Casimir bounds for a Heisenberg magnet on an open ladder of four rungs

Site i has spin sᵢ and spin vector Sᵢ (ħ = 1). Enclose the lowest eigenvalue E₀ of
  (a) H = S₁·S₂ + S₁·S₃ + S₂·S₄ + 3S₃·S₄ + 2S₃·S₅ + 3S₄·S₆ + S₅·S₆ + S₅·S₇ + 3S₆·S₈ + S₇·S₈, with all spins 1/2
  (b) H = S₁·S₂ + S₁·S₃ + S₂·S₄ + S₃·S₄ + S₃·S₅ + S₄·S₆ + S₅·S₆ + S₅·S₇ + S₆·S₈ + S₇·S₈, with all spins 1/2

Bounds are rounded outwards (lower ones down, upper ones up). Percentages come from the rounded numbers as printed.

(a) Giving each term its own lowest eigenvalue, E₀ ≥ −51/4. Larger blocks can do better, and the addition of angular momenta solves some of them.

If the spins of two groups of sites add up to p ≥ q, the scalar product of their spin vectors is at least −q(p + 1). Allowing stars (a site with some of its neighbours), write H as the sum of the left sides in
  S₁·S₂ ≥ −(1/2)·(3/2) = −3/4
  S₃·S₄ ≥ −3/4
  S₃·(S₁ + S₄ + S₅) ≥ −(1/2)·(5/2) = −5/4
  S₄·(S₂ + S₃ + S₆) ≥ −5/4
  S₅·(S₃ + S₆ + S₇) ≥ −5/4
  2S₆·(S₄ + S₈) ≥ −2·(1/2)·2 = −2
  S₈·(S₆ + S₇) ≥ −(1/2)·2 = −1
The shared terms add up: 1 + 1 + 1 = 3 for S₃·S₄; 1 + 1 = 2 for S₃·S₅; 1 + 2 = 3 for S₄·S₆; 2 + 1 = 3 for S₆·S₈. So E₀ ≥ −33/4 = −8.25. Allowing bipartite blocks (two groups with every bond between them) gains nothing.

For an upper bound, take 5a + 4b − 2c + 2d, where a = (1,2)(3,4)(5,7)(6,8), b = (1,2)(3,5)(4,6)(7,8), c = (1,2)(3,8)(4,7)(5,6), d = (1,3)(2,4)(5,7)(6,8) are products of singlets (↑↓ − ↓↑)/√2. Between two of them, Sᵢ·Sⱼ is −3/4 or 3/4 times the overlap if their bonds link i to j in an odd or even number of steps, and otherwise 0. So
  ⟨a|H|a⟩ = (3/4)(−1 − 3 − 1 − 3) = −6
  ⟨a|b⟩ = 1/4, ⟨a|H|b⟩ = (3/16)(−1 − 3 − 2 − 3 − 1 − 1 − 3 − 1) = −45/16
  ⟨a|c⟩ = −1/4, ⟨a|H|c⟩ = (−3/16)(−1 − 3 − 2 − 3 − 1 − 1 − 3 − 1) = 45/16
  ⟨a|d⟩ = 1/2, ⟨a|H|d⟩ = (3/8)(−1 − 1 − 1 − 3 − 1 − 3) = −15/4
  ⟨b|H|b⟩ = (3/4)(−1 − 2 − 3 − 1) = −21/4
  ⟨b|c⟩ = −1/4, ⟨b|H|c⟩ = (−3/16)(−1 − 3 − 2 − 3 − 1 − 1 − 3 − 1) = 45/16
  ⟨b|d⟩ = 1/8, ⟨b|H|d⟩ = (3/32)(−1 − 1 − 1 − 3 − 2 − 3 − 1 − 1 − 3 − 1) = −51/32
  ⟨c|H|c⟩ = (3/4)(−1 − 1) = −3/2
  ⟨c|d⟩ = −1/8, ⟨c|H|d⟩ = (−3/32)(−1 − 1 − 1 − 3 − 2 − 3 − 1 − 1 − 3 − 1) = 51/32
  ⟨d|H|d⟩ = (3/4)(−1 − 1 − 1 − 3) = −9/2
and ⟨H⟩ = [25·(−6) + 40·(−45/16) − 20·(45/16) + 20·(−15/4) + 16·(−21/4) − 16·(45/16) + 16·(−51/32) + 4·(−3/2) − 8·(51/32) + 4·(−9/2)]/[25 + 40·(1/4) − 20·(−1/4) + 20·(1/2) + 16 − 16·(−1/4) + 16·(1/8) + 4 − 8·(−1/8) + 4] = −65/9 ≤ −7.2222.

Hence −8.25 ≤ E₀ ≤ −7.2222, a gap of 14% of the trial energy's depth below the spectrum's mean (at 0). Numerically (uncertified) E₀ ≈ −7.3270, so the lower bound has 90% of the slack.

(b) Term by term, E₀ ≥ −15/2.

Allowing stars, write H as the sum of the left sides in
  S₁·(S₂ + S₃) ≥ −1
  S₄·(S₂ + S₃ + S₆) ≥ −5/4
  S₅·(S₃ + S₆ + S₇) ≥ −5/4
  S₈·(S₆ + S₇) ≥ −1
So E₀ ≥ −9/2 = −4.5. Allowing bipartite blocks gains nothing.

For an upper bound, take 3a + 3b + 3c + 2d, where a = (1,2)(3,4)(5,7)(6,8), b = (1,2)(3,5)(4,6)(7,8), c = (1,3)(2,4)(5,6)(7,8), d = (1,3)(2,4)(5,7)(6,8). So
  ⟨a|H|a⟩ = (3/4)(−1 − 1 − 1 − 1) = −3
  ⟨a|b⟩ = 1/4, ⟨a|H|b⟩ = (3/16)(−1 − 1 − 1 − 1 − 1 − 1 − 1 − 1) = −3/2
  ⟨a|c⟩ = 1/4, ⟨a|H|c⟩ = (3/16)(−1 − 1 − 1 − 1 − 1 − 1 − 1 − 1) = −3/2
  ⟨a|d⟩ = 1/2, ⟨a|H|d⟩ = (3/8)(−1 − 1 − 1 − 1 − 1 − 1) = −9/4
  ⟨b|H|b⟩ = (3/4)(−1 − 1 − 1 − 1) = −3
  ⟨b|c⟩ = 1/4, ⟨b|H|c⟩ = (3/16)(−1 − 1 − 1 − 1 − 1 − 1 − 1 − 1) = −3/2
  ⟨b|d⟩ = 1/8, ⟨b|H|d⟩ = (3/32)(−1 − 1 − 1 − 1 − 1 − 1 − 1 − 1 − 1 − 1) = −15/16
  ⟨c|H|c⟩ = (3/4)(−1 − 1 − 1 − 1) = −3
  ⟨c|d⟩ = 1/2, ⟨c|H|d⟩ = (3/8)(−1 − 1 − 1 − 1 − 1 − 1) = −9/4
  ⟨d|H|d⟩ = (3/4)(−1 − 1 − 1 − 1) = −3
and ⟨H⟩ = [9·(−3) + 18·(−3/2) + 18·(−3/2) + 12·(−9/4) + 9·(−3) + 18·(−3/2) + 12·(−15/16) + 9·(−3) + 12·(−9/4) + 4·(−3)]/[9 + 18·(1/4) + 18·(1/4) + 12·(1/2) + 9 + 18·(1/4) + 12·(1/8) + 9 + 12·(1/2) + 4] = −33/8 = −4.125.

Hence −4.5 ≤ E₀ ≤ −4.125, a gap of 9.1% of the trial energy's depth below the spectrum's mean (at 0). Numerically E₀ ≈ −4.2931, so the lower bound has 55% of the slack.